A local energy with a node for a quadratic-plus-quartic potential on the half-line

(a) A particle on the half-line x > 0, with ψ(0) = 0, has H = −d²/dx² + V with V = 2x⁴ + 4x² (ħ²/2m = 1). E₀ < E₁ < … are its levels. Bound the excited level E₁.
(b) As in (a), with V = 4x⁴ + 4x².

Bounds are rounded outwards (lower ones down, upper ones up). Gaps and percentages come from the rounded numbers as printed.

(a) Writing ψ = xf(x) makes f a radial function in 3 dimensions, with ∇²f = f″ + 2f′/x and weight x².

Let ξ = P exp(−∫W dx) have one node in x > 0. States that vanish at ξ's node form a subspace of codimension one, on which Barta's argument works on each side, so E₁ ≥ inf U with U = Hξ/ξ = V + div W − W² + (2WP′ − ∇²P)/P and div W = W′ + 2W/x. W is chosen to cancel the pole, and primes mean d/dx.

Take P = x² − 1/2 and W = 3x. Then
  2WP′ − ∇²P = 12x² − 6 = 12(x² − 1/2)
  V + div W − W² = 2x⁴ − 5x² + 9
  U = 2x⁴ − 5x² + 21
  U − 143/8 = 2x⁴ − 5x² + 25/8 = 2(x² − 5/4)² ≥ 0
so E₁ ≥ 143/8 > 17.87.

Upper bound. The eigenvalues of H on any two-dimensional subspace, its Ritz values, lie above E₀ and E₁ in turn. Take φ = e^(−3x²/2) and the orthogonal χ = (x² − 1/2)φ. Matrix elements are taken as (g, Hh) = ∫(g′h′ + Vgh). Averaging over the normalized φ², ⟨xⁿ⁺²⟩/⟨xⁿ⟩ = (n + 3)/6, so ⟨x²⟩ = 1/2, ⟨x⁴⟩ = 5/12, ⟨x⁶⟩ = 35/72 and ⟨x⁸⟩ = 35/48. Then
  (φ, Hφ) = ⟨2x⁴ + 13x²⟩ = 5/6 + 13/2 = 22/3
  (φ, Hχ) = ⟨2x⁶ + 12x⁴ − 25x²/2⟩ = 35/36 + 5 − 25/4 = −5/18
  (χ, Hχ) = ⟨2x⁸ + 11x⁶ − 49x⁴/2 + 53x²/4⟩ = 35/24 + 385/72 − 245/24 + 53/8 = 29/9
  ‖χ‖² = ⟨x⁴ − x² + 1/4⟩ = 5/12 − 1/2 + 1/4 = 1/6
The Ritz values solve (E − 22/3)(E − 58/3) = 25/54, so E₀ ≤ 40/3 − √(6² + 25/54) = 40/3 − √11814/18 < 7.30 and E₁ ≤ 40/3 + √(6² + 25/54) = 40/3 + √11814/18 < 19.38.

So 17.87 ≤ E₁ ≤ 19.38, a gap of 13% of the spacing E₁ − E₀ (12.0). Numerically (uncertified) E₁ ≈ 19.267. On the same scale the lower bound misses it by 12%, and the upper by 0.94%.

(b) Take P = x² − 2/5 and W = 15x/4. Then
  2WP′ − ∇²P = 15x² − 6 = 15(x² − 2/5)
  V + div W − W² = 4x⁴ − 161x²/16 + 45/4
  U = 4x⁴ − 161x²/16 + 105/4
  U − 159/8 = 4x⁴ − 161x²/16 + 51/8 = 4(x² − 161/128)² + 191/4096 ≥ 0
so E₁ ≥ 159/8 > 19.87.

Upper bound. Take φ = e^(−7x²/4) and the orthogonal χ = (x² − 3/7)φ. Averaging over the normalized φ², ⟨xⁿ⁺²⟩/⟨xⁿ⟩ = (n + 3)/7, so ⟨x²⟩ = 3/7, ⟨x⁴⟩ = 15/49, ⟨x⁶⟩ = 15/49 and ⟨x⁸⟩ = 135/343. Then
  (φ, Hφ) = ⟨4x⁴ + 65x²/4⟩ = 60/49 + 195/28 = 1605/196
  (φ, Hχ) = ⟨4x⁶ + 407x⁴/28 − 391x²/28⟩ = 60/49 + 6105/1372 − 1173/196 = −213/686
  (χ, Hχ) = ⟨4x⁸ + 359x⁶/28 − 2665x⁴/98 + 2545x²/196⟩ = 540/343 + 5385/1372 − 39975/4802 + 7635/1372 = 13155/4802
  ‖χ‖² = ⟨x⁴ − 6x²/7 + 9/49⟩ = 15/49 − 18/49 + 9/49 = 6/49
The Ritz values solve (E − 1605/196)(E − 4385/196) = 15123/19208, so E₀ ≤ 2995/196 − √((695/98)² + 15123/19208) < 8.14 and E₁ ≤ 2995/196 + √((695/98)² + 15123/19208) < 22.43.

So 19.87 ≤ E₁ ≤ 22.43, a gap of 18% of the spacing E₁ − E₀ (14.1). Numerically (uncertified) E₁ ≈ 22.230. On the same scale the lower bound misses it by 17%, and the upper by 1.4%.